Quantum Max Cut on a 4-regular graph with 9 vertices and 18 edges

On 9 qubits, hᵢⱼ = (1 − SWAPᵢⱼ)/2 projects on a singlet. Bound the top eigenvalue λ of Σ hᵢⱼ over the 18 edges 1–2, 1–3, 1–6, 1–7, 2–3, 2–4, 2–5, 3–4, 3–8, 4–5, 4–9, 5–6, 5–8, 6–7, 6–9, 7–8, 7–9, 8–9.

Bounds are rounded outwards (lower ones down, upper ones up). Percentages come from the printed bounds, and the share of λ that the matching achieves is rounded down.

Any state's score bounds λ from below. A maximum cut, {1,3,5,7,9} | {2,4,6,8}, misses 1–3, 1–7, 2–4, 7–9, and scores 14/2 as a product state. Singlets on the matching 1–7, 2–5, 3–8, 4–9 leave 1/4 on the other edges, and score 4 + 14/4 = 7.5.

From above, a star of d edges has Σh ≤ (d+1)/2, so the positive parts of 2⟨h⟩ − 1 form a fractional matching. Its dual, yᵢ + yⱼ ≥ 1 with y = 1/2 on every vertex, gives λ ≤ (18 + 4.5)/2 = 11.25.

Squares of Hermitian operators are nonnegative, and expand by h² = h and {hᵢⱼ, hᵢₖ} = (hᵢⱼ + hᵢₖ − hⱼₖ)/2. Images are under (2 7)(3 6)(4 9)(5 8).
  (6 − 3(h₁₂ + h₁₇) − 2(h₁₃ + h₁₆))² = 36 − 16.5(h₁₂ + h₁₇) − 12(h₁₃ + h₁₆) − 3(h₂₃ + h₂₆ + h₃₇ + h₆₇) − 4.5h₂₇ − 2h₃₆, weight 7
  (7 − 2h₁₃ − 3(h₂₃ + h₃₈) − 4h₃₄)² = 49 − 14h₁₃ − 19.5(h₂₃ + h₃₈) − 24h₃₄ − 3(h₁₂ + h₁₈) − 4h₁₄ − 6(h₂₄ + h₄₈) − 4.5h₂₈, weight 3, 2 images
  (7 − 3(h₂₄ + h₄₉) − 4h₃₄ − 2h₄₅)² = 49 − 19.5(h₂₄ + h₄₉) − 24h₃₄ − 14h₄₅ − 6(h₂₃ + h₃₉) − 3(h₂₅ + h₅₉) − 4.5h₂₉ − 4h₃₅, weight 6, 2 images
  (9 − 4h₂₅ − 2h₄₅ − 5h₅₆ − 3h₅₈)² = 81 − 36h₂₅ − 20h₄₅ − 42.5h₅₆ − 28.5h₅₈ − 4h₂₄ − 10h₂₆ − 6h₂₈ − 5h₄₆ − 3h₄₈ − 7.5h₆₈, weight 4, 2 images
  (3 − 2(h₁₂ + h₁₃ + h₂₃))² = 9 − 6(h₁₂ + h₁₃ + h₂₃), weight 17, 2 images
  (3 − 2(h₂₃ + h₂₄ + h₃₄))² = 9 − 6(h₂₃ + h₂₄ + h₃₄), weight 2, 2 images
  (3 − 2(h₂₄ + h₂₅ + h₄₅))² = 9 − 6(h₂₄ + h₂₅ + h₄₅), weight 11, 2 images
The weighted sum is ≥ 0, with constant 7×36 + 2×3×49 + 2×6×49 + 2×4×81 + 2×17×9 + 2×2×9 + 2×11×9 = 2322. Dropping non-edges, each coefficient of −h should reach 229:
  1–2, 1–7: 7×16.5 + 3×3 + 17×6 = 226.5, short by 2.5 each
  1–3, 1–6: 7×12 + 3×14 + 17×6 = 228, short by 1 each
  2–3, 6–7: 7×3 + 3×19.5 + 6×6 + 17×6 + 2×6 = 229.5
  2–4, 7–9: 3×6 + 6×19.5 + 4×4 + 2×6 + 11×6 = 229
  2–5, 7–8: 6×3 + 4×36 + 11×6 = 228, short by 1 each
  3–4, 6–9: 3×24 + 6×24 + 2×6 = 228, short by 1 each
  3–8, 5–6: 3×19.5 + 4×42.5 = 228.5, short by 0.5 each
  4–5, 8–9: 6×14 + 4×20 + 11×6 = 230
  4–9: 2×6×19.5 = 234
  5–8: 2×4×28.5 = 228, short by 1
Since h ≤ 1, λ ≤ (2322 + 13)/229 < 10.1966.

Diagonalization certifies 9.21206 ≤ λ ≤ 9.21207. Measured from the lower end, the stars are 22% off and these squares 11%. At level k of a hierarchy, a semidefinite program finds the best sum of squares of degree-k polynomials in Paulis or swaps:
  Pauli level 1 (20 moments): λ ≤ 12.8952, 40% off
  swap level 1 (218 moments): λ ≤ 9.4982, 3.1% off
  Pauli level 2 (218 moments, 0.1 s): λ ≤ 9.3844, 1.9% off
  swap level 1 plus products of two edges (887 moments, 2 s): λ ≤ 9.21207, <0.001% off

Uncertified ⟨h⟩ at swap level 1 (in brackets, the top eigenstate), for one edge of each symmetry class: 0.64 (0.67) on 1–2, 0.40 (0.40) on 1–3, 0.39 (0.29) on 2–3, 0.31 (0.23) on 2–4, 0.56 (0.44) on 2–5, 0.64 (0.65) on 3–4, 0.68 (0.70) on 3–8, 0.51 (0.59) on 4–5, 0.68 (0.68) on 4–9, 0.56 (0.59) on 5–8. The relaxation puts 12.286 on the 36 pairs within {1…9}, where a total spin ≥ 1/2 allows (9 − 1)(9 + 3)/8 = 12. That constraint alone gives 9.3636, closing 47% of the gap.

Total spin 9/2 scores 0. For each lower total spin S, the top eigenvalue, and its bound from swap level 1 with ⟨hS²⟩ = S(S+1)⟨h⟩ imposed:
  S = 7/2, irrep [8,1], dimension 9 − 1 = 8: x/2 ≈ 3.421, where x⁴ − 18x³ + 115x² − 306x + 284 = 0; bound 3.427
  S = 5/2, irrep [7,2], dimension 36 − 9 = 27: 6.051; bound 6.225
  S = 3/2, irrep [6,3], dimension 84 − 36 = 48: 8.031; bound 8.225
  S = 1/2, irrep [5,4], dimension 126 − 84 = 42: 9.212; bound 9.360
Only S = 1/2 has a bound reaching λ.

By the printed squares alone, the matching achieves 7.5/10.1966 ≥ 73.5% of λ.